Anharmonic zero-point energy of the selenonium ion

In dimensionless normal coordinates q ∈ ℝ⁶, without rotational and Coriolis terms, model the selenonium ion (SMILES [SeH3+]) by H = Σωᵢ(pᵢ² + qᵢ²)/2 + V₃ + V₄ + 0.5Σqᵢ⁶, with pᵢ = −i∂ᵢ. In cm⁻¹, ω₁ = 2367 (Se–H stretch), ω₂ = 2367 (Se–H stretch), ω₃ = 2362 (Se–H stretch), ω₄ = 1069 (bend), ω₅ = 1069 (bend) and ω₆ = 960 (bend), and

V₃ = −95q₁³ − 401(q₁²q₃ + q₂²q₃) + 284q₁q₂² − 46q₁q₄q₆ + 46q₂q₅q₆ − 135q₃³ + 41(q₃q₄² + q₃q₅²) + 79q₃q₆²,
V₄ = 15(q₁⁴ + q₂⁴) + 28q₁³q₃ + 30q₁²q₂² + 60(q₁²q₃² + q₂²q₃²) − 17(q₁²q₄² + q₂²q₅²) − 33(q₁²q₅² + q₂²q₄²) − 28(q₁²q₆² + q₂²q₆²) − 85q₁q₂²q₃ + 10q₃⁴ − 20(q₃²q₄² + q₃²q₅²) − 26q₃²q₆² − 0.55(q₄⁴ + q₅⁴) − 1.1q₄²q₅² − 2.5(q₄²q₆² + q₅²q₆²).

These are the leading terms, rounded, of a fit to B3LYP/def2-TZVPP gradients (dropping the other terms can break the symmetry), and the sextic wall is added by hand. Bound the lowest eigenvalue E. All claims are about this model, not about experiment.

Bounds, including any figure marked "at least", are rounded outwards (lower ones down, upper ones up), and the threshold for t is rounded up. Widths and percentages come from the printed numbers.

The wall is needed. Without it, the potential along q = t(0, 0, 0, 1, 0, 0) is 534.5t² − 0.55t⁴, negative beyond t = 31.2, so a wave packet moved out there has arbitrarily low energy.

The harmonic ground state has energy 5097, plus ¾(30 + 10 − 1.1) + ¼(30 + 120 − 34 − 66 − 56 − 40 − 26 − 1.1 − 5) = 9.65 from V₄ and 5.625 from the wall. So E ≤ 5112.275. At second order, V₃'s mean slopes lower this by 0.5²/4734 + 523²/4724 = 57.90, and its three-quantum states by 17.72 (5.67 from q₁²q₃). The result, 5036.66, is no bound.

For polynomials Wᵢ(q), ‖(∂ᵢ + Wᵢ)ψ‖² ≥ 0 says that pᵢ² ≥ ∂ᵢWᵢ − Wᵢ². So E ≥ L if the potential plus Σωᵢ(∂ᵢWᵢ − Wᵢ²)/2 − L is a sum of squares. A semidefinite program finds W and Gram matrices of sizes 27, 23, 17 and 17, which are then made exact and checked. The slack is the distance from L to the best upper bound, 5039.37, relative to the 72.9 by which the harmonic state lies above that.

terms in Wᵢ | coefficients | L | slack | time
linear | 12 | 2453.3 | 3550% | 700 ms
linear, and qᵢ², qᵢ³ | 20 | 4382.7 | 901% | 400 ms
any quadratic (without qᵢ³) | 46 | 3995.4 | 1430% | 400 ms
cubic in qᵢ and one other mode | 78 | 4990.3 | 67% | 500 ms
any cubic | 134 | 5023.4 | 22% | 700 ms

Ritz's method gives E ≤ 5055.65 with up to 2 quanta (28 states), 5039.53 with up to 4 quanta (210 states), 5039.38 with up to 6 quanta (924 states) and 5039.37 with up to 10 quanta (8008 states).

The last certificate's largest terms are

W₁ ≈ 0.995q₁ − 0.115q₁q₃ − 0.039q₁² + 0.028q₂²
W₂ ≈ 0.997q₂ − 0.117q₂q₃ + 0.088q₁q₂ + 0.01q₅q₆
W₃ ≈ 0.996q₃ − 0.157 − 0.055q₃² − 0.05q₁²
W₄ ≈ 0.987q₄ + 0.019q₃q₄ − 0.016q₂²q₄ − 0.013q₁q₆
W₅ ≈ 0.986q₅ + 0.019q₃q₅ − 0.019q₁²q₅ + 0.011q₂q₆
W₆ ≈ 0.979q₆ + 0.042q₃q₆ − 0.017q₁²q₆ − 0.015q₂²q₆

To first order, −401q₁²q₃ calls for 2·(−401)/7096 = −0.11 as the coefficient of q₁q₃ in W₁; the optimum has −0.11. The dual program is a relaxation: it minimizes the energy over moments of q that obey just these inequalities. The next table gives the fall in L when one Wᵢ alone is kept linear, and uncertified moments for linear W / cubic W / the best Ritz state.

mode | loss | ⟨q⟩ | ⟨q²⟩ | ⟨q⁴⟩
1 (2367) | 110 | 0.021 / 0.0002 / 0.0002 | 1.003 / 0.520 / 0.515 | 22.40 / 0.69 / 0.80
2 (2367) | 190 | 0 | 1.107 / 0.519 / 0.515 | 28.39 / 0.68 / 0.80
3 (2362) | 120 | 0.124 / 0.224 / 0.219 | 0.870 / 0.570 / 0.561 | 18.88 / 0.84 / 0.96
4 (1069) | 0.55 | 0 | 1.266 / 0.515 / 0.513 | 36.06 / 0.80 / 0.79
5 (1069) | 0.57 | 0 | 1.252 / 0.515 / 0.513 | 35.09 / 0.80 / 0.79
6 (960) | 0.76 | 0 | 1.374 / 0.516 / 0.513 | 42.33 / 0.81 / 0.79

Of the first row's slack, the second row (one-mode terms) removes 75%, and the fourth (those and pairs of modes) 98.1%. For this model of the selenonium ion, 5023.4 ≤ E ≤ 5039.37, a width of 0.32% of E. The harmonic value 5097 is too high by at least 57, and the second-order one is not excluded. With the wall raised from 0.5, the same methods give [5036, 5052] (width 16) at 1.5 and [5065, 5093] (width 28) at 5.

Gaps and ratios use the printed bounds unless stated. Intermediate decimals and uncertified values are each rounded from full precision, but the second-order result uses the printed terms. The final lower bound is the row 'any cubic', and needs its whole certificate, not just the terms printed.